A particle in a polyiamond of 30 triangles

·· ▼A ▲B ·· ·· ·· ·· ·· ··
·· ▲C ▼D ▲E ▼F ▲G ▼H ▲I ··
▲J ▼K ▲L ▼M ▲N ▼O ▲P ▼Q ▲R
·· ▲S ▼T ▲U ▼V ▲W ▼X ▲Y ··
·· ▼Z ·· ▼a ▲b ▼c ▲d ·· ··

These equilateral triangles of side 1 are joined along their common edges. Bound the lowest eigenvalue λ₁ of the continuum −∇² with hard walls. Which corners limit the accuracy?

Bounds are rounded outwards (lower ones down, upper ones up), and the tabulated levels μ are rounded down. Gaps come from the printed bounds.

The area is 15√3/2, so Faber–Krahn gives λ₁ ≥ 1.398. Along the three lattice directions, chord lengths ℓ are at most (5, 5, 4) in M and N; (5, 4, 4) in E, L, V and W; (4, 4, 4) in T and U. Each chord costs at least π²/ℓ², |∇ψ|² is 2/3 of the three squared derivatives' sum, and no triangle, listed or not, has a smaller Σ1/ℓ² than the first, so λ₁ ≥ (2π²/3)(1/25 + 1/25 + 1/16) ≥ 0.9376.

Crouzeix–Raviart functions are linear on each triangle and match only at edge midpoints. Their lowest level μ obeys μu = 16u − 4s, where s sums u over the other edges of an edge's two triangles. By Collatz–Wielandt, the largest s/u for any positive u on the 35 inner edges bounds μ from below:

edge | u | s | s/u ≤
AB | 6 | 21 | 3.500
BD | 21 | 6 + 26 + 44 = 76 | 3.620
CD | 26 | 21 + 28 + 44 = 93 | 3.577
CK | 28 | 26 + 23 + 52 = 101 | 3.608
DE | 44 | 21 + 26 + 42 + 69 = 158 | 3.591
EF | 42 | 44 + 69 + 39 = 152 | 3.620
EM | 69 | 44 + 42 + 75 + 88 = 249 | 3.609
FG | 39 | 42 + 33 + 64 = 139 | 3.565
GH | 33 | 39 + 64 + 16 = 119 | 3.607
GO | 64 | 39 + 33 + 86 + 71 = 229 | 3.579
HI | 16 | 33 + 24 = 57 | 3.563
IQ | 24 | 16 + 48 + 20 = 84 | 3.500
JK | 23 | 28 + 52 = 80 | 3.479
KL | 52 | 28 + 23 + 75 + 62 = 188 | 3.616
LM | 75 | 69 + 52 + 62 + 88 = 271 | 3.614
LT | 62 | 52 + 75 + 37 + 59 = 223 | 3.597
MN | 88 | 69 + 75 + 86 + 89 = 319 | 3.625
NO | 86 | 64 + 88 + 89 + 71 = 312 | 3.628
NV | 89 | 88 + 86 + 73 + 75 = 322 | 3.618
OP | 71 | 64 + 86 + 48 + 59 = 257 | 3.620
PQ | 48 | 24 + 71 + 59 + 20 = 174 | 3.625
PX | 59 | 71 + 48 + 60 + 33 = 212 | 3.594
QR | 20 | 24 + 48 = 72 | 3.600
ST | 37 | 62 + 11 + 59 = 132 | 3.568
SZ | 11 | 37 | 3.364
TU | 59 | 62 + 37 + 73 + 42 = 214 | 3.628
UV | 73 | 89 + 59 + 42 + 75 = 265 | 3.631
Ua | 42 | 59 + 73 + 19 = 151 | 3.596
VW | 75 | 89 + 73 + 60 + 50 = 272 | 3.627
WX | 60 | 59 + 75 + 50 + 33 = 217 | 3.617
Wc | 50 | 75 + 60 + 25 + 21 = 181 | 3.620
XY | 33 | 59 + 60 = 119 | 3.607
ab | 19 | 42 + 25 = 67 | 3.527
bc | 25 | 50 + 19 + 21 = 90 | 3.600
cd | 21 | 50 + 25 = 75 | 3.572

So μ ≥ 16 − 4×265/73 = 108/73, from UV. Liu's bound 1/λ₁ ≤ 1/μ + (0.1893h)² allows for what such functions miss on triangles of side h. With h = 1 it gives λ₁ ≥ 1.404. From above, take a continuous piecewise linear ψ with these values on the lattice with h = 1/2, where dots lie on the wall:

     ·   ·   ·
       ·   0   ·
         ·   2   ·   ·   ·   ·   ·
       ·   4   7   8   8   6   4   ·
     ·   4   9  13  14  13   9   4   ·
   ·   2   7  13  17  17  13   7   2   ·
 ·   ·   ·   9  15  17  15   9   ·   ·   ·
       ·   4   9  13  13   9   3   ·
     ·   1   ·   7   9   7   ·   ·   ·
       ·   ·   ·   4   4   2   ·
         ·       ·   ·   ·   ·   ·

With Σψ² = 3641 and Σψψ′ = 9612 over neighbouring pairs, λ₁ ≤ 32(10923 − 9612)/(10923 + 9612) ≤ 2.043. On finer meshes, the same two methods give:

h | edges | μ | lower | upper | gap/upper | time
1/2 | 160 | 1.7349 | 1.708 | 2.035 | 16% | 10 ms
1/4 | 680 | 1.8095 | 1.802 | 1.925 | 6.4% | 30 ms
1/8 | 2800 | 1.840 | 1.838 | 1.887 | 2.6% | 60 ms
1/16 | 11360 | 1.8526 | 1.852 | 1.872 | 1.1% | 0.8 s (also bounding λ₂ to λ₅)

The finest mesh also proves λ₂ ≥ ρ = 4.26. For a normalized trial state u of energy Λ < ρ and a field σ with div σ = −Λu, let η² = ∫|σ − ∇u|². Lehmann–Goerisch gives 1/λ₁ ≤ 1/Λ + ρη²/(Λ²(ρ − Λ)).

degree | triangles | η² | lower | upper Λ | gap/upper | time
2 | 120 | 0.037 | 1.823 | 1.888 | 3.4% | 20 ms
4 | 120 | 0.0096 | 1.850 | 1.8679 | 0.96% | 30 ms
2 | 248, graded | 0.0050 | 1.8574 | 1.8663 | 0.48% | 20 ms
4 | 376, graded | 4.5×10⁻⁵ | 1.861880 | 1.861960 | 0.0043% | 70 ms

At a corner of angle θ, ψ grows as r to the power 180°/θ. With degree 4 and no grading, the small triangles that touch singular corners hold these shares of η²:

corner shared by | angle | exponent | share
JKLST | 300° | 3/5 | 26.3%
WXYcd | 300° | 3/5 | 25.5%
PQRXY | 300° | 3/5 | 24.3%
STUZa | 300° | 3/5 | 19.7%
BDEF | 240° | 3/4 | 3.2%
ABCD | 240° | 3/4 | 0.6%
the other four together | – | – | <0.1%

The rest of the mesh holds 0.4%.